Bound states of a waveguide junction with three leads

· · ↑ ·
· · A B
← C D ·
· ↓ · ·

The lettered columns are 3, 2 and 2 wide, and the rows, from the top, 3 and 3 high. Each arrow continues its row or column to infinity. With hard walls, bound the eigenvalues λₙ of −∇² below the continuum.

Bounds are rounded outwards (lower ones down, upper ones up). Gaps and binding energies come from the printed numbers.

The leads are 2 and 3 wide, so the continuum's edge is π²/9 = 1.096623. Cutting off the leads and separating these pieces, with Neumann conditions on all sides that aren't entirely wall, can only lower any level that lies below the edge:

piece | size | hard on | levels/π²
AB | 4×3 | left, right | (1/4)² + 0 = 1/16; too high: (1/4)² + (1/3)² = 25/144
C | 3×3 | top | 0 + (1/6)² = 1/36; too high: (1/3)² + (1/6)² = 5/36
D | 2×3 | right, bottom | (1/4)² + (1/6)² = 13/144; too high: (1/4)² + (1/2)² = 5/16

With three values below 1/9, at most three levels lie there. Hard walls around CD give 34/225, too high to show binding.

Cut each lead off. A hard wall at the cut raises the levels. A Robin wall with the coefficient κ = √(t − ε), where t is that lead's threshold, can only lower any level that lies below the energy ε. With ε at the edge, finite elements (Lehmann–Goerisch from below, Ritz from above) bracket the count:

lead kept, in widths | Robin levels ≥ | hard levels ≤ | count | time
0 | 0.4504, 1.382 | 1.361 | 0 to 1 | 0.3 s
1/2 | 0.8327, 1.384 | 0.9801, 1.434 | 1 | 0.4 s
3/2 | 0.8835, 1.173 | 0.8921, 1.381 | 1 | 0.6 s

Putting ε at the level gives the lower bound below, and trial tails that decay at the rate κ give the upper one. Binding is the edge minus the upper bound.

n | widest lead's κ | lower | upper | binding/edge | gap/binding
1 | 0.457 | 0.887656 | 0.887671 | 19.1% | 0.0072%

So exactly one level lies below the edge. The maps give the trial probabilities in percent (uncertified).

n = 1, with 31% in the leads:
 · <1 <1
62  7  ·